The ground-state spin of Fe₈ as a sulfide-bridged trigonal prism with both ends capped

Sites 1, 8 are Fe²⁺ (s = 2); sites 2…7 are Fe³⁺ (s = 5/2). H = Σ J Sᵢ·Sⱼ over 15 bonds (model values, cm⁻¹):
J = 400 on 2–5, 3–6, 4–7
J = 250 on 1–2, 1–3, 1–4, 2–3, 2–4, 3–4, 5–6, 5–7, 5–8, 6–7, 6–8, 7–8
Without diagonalizing, which total spin from 0 to 19 has the least energy E(S)? M is the total Sᶻ.

Bounds are rounded outwards (lower ones down, upper ones up). Differences and the percentage come from the printed bounds.

Lieb–Mattis fails on the loop 1–2–3–1, with its 3 antiferromagnetic bonds. A best collinear state turns 3, 4, 5, 8 down and frustrates 1–2, 3–4, 5–8, 6–7, for an energy −24375 + 2×5625 = −13125 and |M| = 0.

S(A) sums the spins on the sites A, and a ⊗ b → c gives the sizes of two spins and of their sum. In a coupled state Sᵢ acts as gᵢS(A) (projection theorem), with g = 1 at first. Joining A to B adds the energy K times the product S(A)·S(B), where K = Σ J gᵢgⱼ over the bonds between them:
  Align S(1,7) to 9/2: g = 4/9 for s = 2 and 5/9 for s = 5/2.
  Align S(2,6) to 5: g = 1/2.
  Align S(3,5) to 5: g = 1/2.
  Align S(4,8) to 9/2: g = 4/9 for s = 2 and 5/9 for s = 5/2.
  S(1,7) with S(4,8), 9/2 ⊗ 9/2 → 0: product (0 − 24.75 − 24.75)/2 = −24.75, K = 2×250×(4/9)×(5/9) + 400×(5/9)×(5/9) = 20000/81, energy −55000/9.
  S(2,6) with S(3,5), 5 ⊗ 5 → 0: product (0 − 30 − 30)/2 = −30, K = 2×250×(1/2)×(1/2) + 2×400×(1/2)×(1/2) = 325, energy −9750.
So min E ≤ −55000/9 − 9750 = −142750/9, with S = 0. A matrix-product state certifies E(0) ≤ −16339. Any sector with a lower bound above that is out.

Split H − 1025M into solvable pieces, whose minima add up to a lower bound. M′ is a piece's own M:
  400 S₂·S₅ − 400M′ is least at 5/2 ⊗ 5/2 → 0: 400×(−8.75) − 400×0 = −3500; likewise S₃·S₆ and S₄·S₇
  125 S(1,2,3,4)² − 625M′ is least at spin 3/2: 125×3.75 − 625×(3/2) = −468.75; likewise S(5,6,7,8)²
The pieces' fields total 625 on 1, 8; 625 + 400 = 1025 on 2…7. The field missing on single spins costs at most 2×400×2 = 1600. Subtract the squares' s(s+1) terms, 8062.5. The sum is −3×3500 − 2×468.75 − 1600 − 8062.5 = −21100, so at M = S, E(S) ≥ −21100 + 1025S. That reaches −16339 at S ≈ 4.64, and excludes S ≥ 5.

A moment bound minimizes ⟨H⟩ requiring only ⟨O†O⟩ ≥ 0 for spin polynomials O of a given degree (at degree 3, scalars and vectors on connected sites), and that S² acts as S(S+1) in the moments used. Optimality adds two facts about a sector's lowest state: ⟨[H, Sᵢ·Sⱼ×Sₖ]⟩ = 0, and ⟨[O, [H, O]]⟩ ≥ 0 for O = Σ c Sᵢ·Sⱼ. Certified bounds on E(S) (costs are for S = 0), with a dash where one wasn't run:
S | multiplets | degree 1 (6 moments, <0.1 s) ≥ | degree 2 (59, <0.1 s) ≥ | + optimality (59, <0.1 s) ≥ | + degree 3 (305, 0.8 s) ≥ | trial ≤
0 | 2085 | −18563 | −16559 | −16536 | −16371 | −16339
1 | 6005 | −18438 | −16437 | −16416 | −16257 | −16213
2 | 9225 | −18188 | −16191 | – | – | –
3 | 11,425 | −17813 | −15822 | – | – | –
4 | 12,460 | −17313 | −15318 | – | – | –
The spins not listed are already excluded.

Degree 1 removes none; degree 2 removes S = 2, 3 and 4; optimality removes none; degree 3 removes S = 1. E(0) is enclosed to 32 cm⁻¹ (0.20% of 16339). So the ground state has S = 0, as the collinear state suggests. The lowest level of another spin lies between −16257 + 16339 = 82 and −16213 + 16371 = 158 cm⁻¹ higher.

Uncertified, symmetrized ⟨Sᵢ·Sⱼ⟩ at S = 0 in the last relaxation (trial state in brackets), for one bond of each symmetry class: −2.04 (−1.98) on 1–2, −2.54 (−2.59) on 2–3, −7.91 (−7.91) on 2–5.